Rydberg blockade on a king's graph with vacancies (21 atoms), at detuning Δ = 0

21 atoms sit on a square grid of spacing 1 (dots are empty):
  1  2  3  4  .  5
  6  7  8  .  9 10
 11 12 13  .  .  .
 14 15 16  .  . 17
  . 18  . 19 20 21
A radius of 1.6 blockades 43 pairs. No such pair may be doubly excited. In units of half the Rabi frequency, H = −Σ σˣᵢ − Δk on the allowed configurations, where k counts excited atoms and Δ = 0. Bound the lowest energy E₀.

Bounds, including those on Hψ/ψ, ⟨k⟩ and the cliques' levels, are rounded outwards (lower ones down, upper ones up). Widths come from the printed bounds.

Keeping the blockade only inside the cliques {1,2,6,7}, {3,4,8}, {5,9,10}, {11,12,14,15}, {13}, {16,18}, {17,20,21}, {19} enlarges the space, which can only lower the energy. Each clique is then a superatom whose drive grows as √size, with lowest level −√4 = −2, −√3 > −1.733, −√2 > −1.415 and −√1 = −1, so E₀ ≥ −2×2 − 3×1.733 − 1.415 − 2×1 = −12.614.

Off-diagonal elements are ≤ 0, so E₀ ≥ min Hψ/ψ for any ψ > 0 (Barta). The N(k) configurations with k excitations leave at most F(k) atoms free to be excited. Take ψ = 0.62ᵏ. Then Hψ/ψ (last column) is lowest for an excited set that leaves the most free:
k | N | such a set | its free atoms | F | −k/0.62 − 0.62F ≥
0 | 1 | {} | {1…21} | 21 | −13.02
1 | 21 | {5} | {1,2,3,4,6,7,8,11…21} | 18 | −12.78
2 | 167 | {17,19} | {1…15,18} | 16 | −13.15
3 | 652 | {5,17,19} | {1,2,3,4,6,7,8,11…15,18} | 13 | −12.9
4 | 1332 | {4,5,17,19} | {1,2,6,7,11…15,18} | 10 | −12.66
5 | 1398 | {1,3,11,13,18} | {5,9,10,17,19,20,21} | 7 | −12.41
6 | 705 | {1,3,11,13,18,19} | {5,9,10,17,21} | 5 | −12.78
7 | 152 | {1,3,11,13,17,18,19} | {5,9,10} | 3 | −13.16
8 | 14 | {1,3,5,11,13,17,18,19} | {} | 0 | −12.91
So this ψ gives E₀ ≥ −13.16. From above, ψ = 0.55ᵏ weights the rows by N×0.3025ᵏ ≈ 1, 6.35, 15.3, 18.0, 11.2, 3.54, 0.540, 0.0352, 0.000982. The unrounded weights give ⟨k⟩ ≥ 2.803, so E₀ ≤ −(2/0.55)⟨k⟩ ≤ −10.19.

Now let ψ be any function of k. Barta gives E₀ ≥ −12.75 if every ratio r(k) = ψ(k+1)/ψ(k) has F(k)r(k) ≤ 12.75 − k/r(k−1). Rounding each down:
  r(0) = 12.75/21 → 0.6071
  r(1) = (12.75 − 1/0.6071)/18 → 0.6168
  r(2) = (12.75 − 2/0.6168)/16 → 0.5942
  r(3) = (12.75 − 3/0.5942)/13 → 0.5923
  r(4) = (12.75 − 4/0.5923)/10 → 0.5996
  r(5) = (12.75 − 5/0.5996)/7 → 0.6301
  r(6) = (12.75 − 6/0.6301)/5 → 0.6455
  r(7) = (12.75 − 7/0.6455)/3 → 0.6352
and finally 12.75 − 8/0.6352 ≈ 0.16 ≥ 0. This is a tridiagonal eigenproblem with squared off-diagonals (k+1)F(k) = 21, 36, 48, 52, 50, 42, 35, 24. Rayleigh's upper bound replaces F(k) by its mean (k+1)N(k+1)/N(k), giving 21, 2²×167/21 ≈ 31.8, 3²×652/167 ≈ 35.1, 4²×1332/652 ≈ 32.7, 5²×1398/1332 ≈ 26.2, 6²×705/1398 ≈ 18.2, 7²×152/705 ≈ 10.6, 8²×14/152 ≈ 5.89.

Barta's and Rayleigh's bounds, each optimized separately, with parameters counted after symmetry and widths relative to the 10.5528 that driving provably gains:
  ψ(k), from the two tridiagonal eigenvalues (8 parameters): [−12.7488, −10.2153], 24%
  a factor per excited atom (19 parameters, 0.2 s): [−11.9336, −10.5199], 13%
  × a function of k (26 parameters, 0.2 s): [−11.5606, −10.5260], 9.8%
  × a factor per free atom (42 parameters, 2 s): [−10.7197, −10.5505], 1.6%
  × pair factors at distance 2 in the blockade graph (75 parameters, 8 s): [−10.6307, −10.5516], 0.75%
  eigenvector (all 4442 configurations): [−10.5529, −10.5528]

Eigenvectors also give E₀ ≥ −9.8019 at Δ = −0.25 and −11.3998 at 0.25. By concavity in Δ, the ground state's ⟨k⟩ lies between 4(10.5528 − 9.8019) = 3.0036 and 4(11.3998 − 10.5528) = 3.388.